Cluster expansion of a lattice gas on the strained honeycomb lattice: how to share the energy among clusters

The infinite strained honeycomb lattice has sites (0,0), (0,2), repeated with periods (1,3) and (−1,3), with metric R² = 4x² + y². Each site has an occupation n = 0 or 1, and H = Σ V nᵢnⱼ + Σ W nᵢnⱼnₖ − Σ μ nᵢ, counting each pair once, with couplings labelled by symmetry class. W acts on every image of the triangle (1,−1), (0,0), (0,2) (2 per site).

class | R² | example | pairs per site
1 | 4 | (0,0) to (0,2) | 1/2
2 | 5 | (1,−1) to (0,0) | 1
4 | 16 | (0,0) to (2,0) | 1

Bound the ground-state energy per site, E₀, for (V₁, V₂, V₄, W, μ) = (5, 1, 5, −2, 8), (6, 3, 1, 1, 10) and (5, −5, 2, 1, 3).

With spatial averages θ = ⟨n⟩, P = ⟨nᵢnⱼ⟩ and T = ⟨nᵢnⱼnₖ⟩, the energy per site is E = (1/2)V₁P₁ + V₂P₂ + V₄P₄ + 2WT − μθ. If a cluster's energy ε averages to E over its symmetry images, then E₀ ≥ min ε. Equal shares divide each coefficient by the number of such terms in the cluster. Optimized shares, from a linear program, move weight between terms that are congruent under the lattice's symmetries. Consistent marginals also allow differences of congruent products that are not in H, which average to zero too. Every bound is checked exactly on all states. The clusters need not be nested, and a site's letter also stands for its value.

sites | cluster | terms in θ, P₁, P₂, P₄, T | states up to symmetry
4 | a (−1,−1), b (1,−1), c (0,0), d (0,2) | 4, 1, 2, 1, 2 | 12
6 | a (1,−1), b (0,0), c (2,0), d (0,2), e (2,2), f (1,3) | 6, 2, 4, 2, 4 | 24
8 | a (1,−3), b (1,−1), c (0,0), d (2,0), e (0,2), f (2,2), g (1,3), k (1,5) | 8, 4, 4, 2, 8 | 88
10 | a (−1,−1), b (1,−1), c (−2,0), d (0,0), e (2,0), f (−2,2), g (0,2), k (2,2), l (−1,3), m (1,3) | 10, 3, 8, 6, 8 | 288
12 | a (1,−3), b (−1,−1), c (1,−1), d (3,−1), e (0,0), f (2,0), g (0,2), k (2,2), l (−1,3), m (1,3), o (3,3), p (1,5) | 12, 4, 8, 6, 12 | 1120

The 4-site cluster can be checked by hand. The table below lists its states up to symmetry, with their sums of the terms in θ, P₁, P₂, P₄, T, and their energies.
For (5, 1, 5, −2, 8), equal shares for (θ, P₁, P₂, P₄, T) are (−2, 5/2, 1/2, 5, −2), which gives ε₁ ≥ −5. Adding (3/2)d + c − (5/4)(a + b), which averages to 0, gives ε₁′ ≥ −15/4.
For (6, 3, 1, 1, 10), equal shares are (−5/2, 3, 3/2, 1, 1), which gives ε₂ ≥ −13/2. Adding −2c + (a + b), which averages to 0, gives ε₂′ ≥ −9/2.
For (5, −5, 2, 1, 3), equal shares are (−3/4, 5/2, −5/2, 2, 1), which gives ε₃ ≥ −21/4. Adding −(9/4)d + (3/4)c + (3/4)(a + b), which averages to 0, gives ε₃′ ≥ −3.

abcd | sums of its terms | 2ε₁ | 4ε₁′ | 2ε₂ | 2ε₂′ | 4ε₃ | 2ε₃′
0000 | 0, 0, 0, 0, 0 | 0 | 0 | 0 | 0 | 0 | 0
0001 | 1, 0, 0, 0, 0 | −4 | −2 | −5 | −5 | −3 | −6
0010 | 1, 0, 0, 0, 0 | −4 | −4 | −5 | −9 | −3 | 0
0011 | 2, 1, 0, 0, 0 | −3 | 4 | −4 | −8 | 4 | −1
0100 | 1, 0, 0, 0, 0 | −4 | −13 | −5 | −3 | −3 | 0
0101 | 2, 0, 0, 0, 0 | −8 | −15 | −10 | −8 | −6 | −6
0110 | 2, 0, 1, 0, 0 | −7 | −15 | −7 | −9 | −16 | −5
0111 | 3, 1, 1, 0, 1 | −10 | −15 | −4 | −6 | −5 | −4
1100 | 2, 0, 0, 1, 0 | 2 | −6 | −8 | −4 | 2 | 4
1101 | 3, 0, 0, 1, 0 | −2 | −8 | −13 | −9 | −1 | −2
1110 | 3, 0, 2, 1, 0 | 0 | −6 | −7 | −7 | −21 | −6
1111 | 4, 1, 2, 1, 2 | −7 | −14 | −2 | −2 | −6 | −3

For (5, 1, 5, −2, 8), take particles only where x + y ≡ 0 mod 4 (4-site cell). Its moments (θ, P₁, P₂, P₄, T) are (1/2, 0, 1/4, 0, 0), so E₀ ≤ −15/4. The table gives a lowest state of each cluster under equal shares, and its lower bounds. Gaps, in brackets, are relative to the ordering energy (a uniformly random configuration’s energy minus this one’s), −19/8 + 15/4 = 11/8. Consistent marginals gain nothing over optimized shares on these clusters.

sites | lowest state | equal | optimized
4 | 0111 | −5 (91%) | −15/4
6 | 101011 | −67/12 (133%) | −33/8 (27%)
8 | 11010111 | −45/8 (136%) | −15/4
10 | 1110110111 | −137/30 (59%) | −15/4
12 | 110101011011 | −41/8 (100%) | −15/4

So E₀ = −15/4. On 4 sites equal shares pick 0111, which, averaged over the cluster's symmetries, gives ⟨a⟩ = 1/2 but ⟨d⟩ = 1, although these are congruent.

For (6, 3, 1, 1, 10), take particles only where y ≡ 0 mod 3 (2-site cell). Its moments are (1/2, 0, 0, 1/2, 0), so E₀ ≤ −9/2. Gaps, in brackets, are relative to the ordering energy, −3 + 9/2 = 3/2. Consistent marginals gain nothing over optimized shares on these clusters.

sites | lowest state | equal | optimized
4 | 1101 | −13/2 (133%) | −9/2
6 | 101101 | −31/6 (44%) | −9/2
8 | 10011001 | −5 (33%) | −9/2
10 | 1101010111 | −31/6 (44%) | −9/2
12 | 110101101011 | −71/12 (94%) | −9/2

So E₀ = −9/2. On 4 sites equal shares pick 1101, which gives ⟨c⟩ = 0 but ⟨d⟩ = 1.

For (5, −5, 2, 1, 3), take particles only where y ≡ 0, 5 mod 6 (4-site cell). Its moments are (1/2, 0, 1/2, 1/2, 0), so E₀ ≤ −3. Gaps, in brackets, are relative to the ordering energy, −11/8 + 3 = 13/8. Consistent marginals gain nothing over optimized shares on these clusters.

sites | lowest state | equal | optimized
4 | 1110 | −21/4 (138%) | −3
6 | 101101 | −9/2 (92%) | −3
8 | 01011010 | −4 (62%) | −3
10 | 1101010111 | −59/15 (57%) | −3
12 | 011111001011 | −7/2 (31%) | −3

So E₀ = −3.

The linear programs for the two largest clusters took 0.1 s on 10 sites and 0.4 s on 12 sites.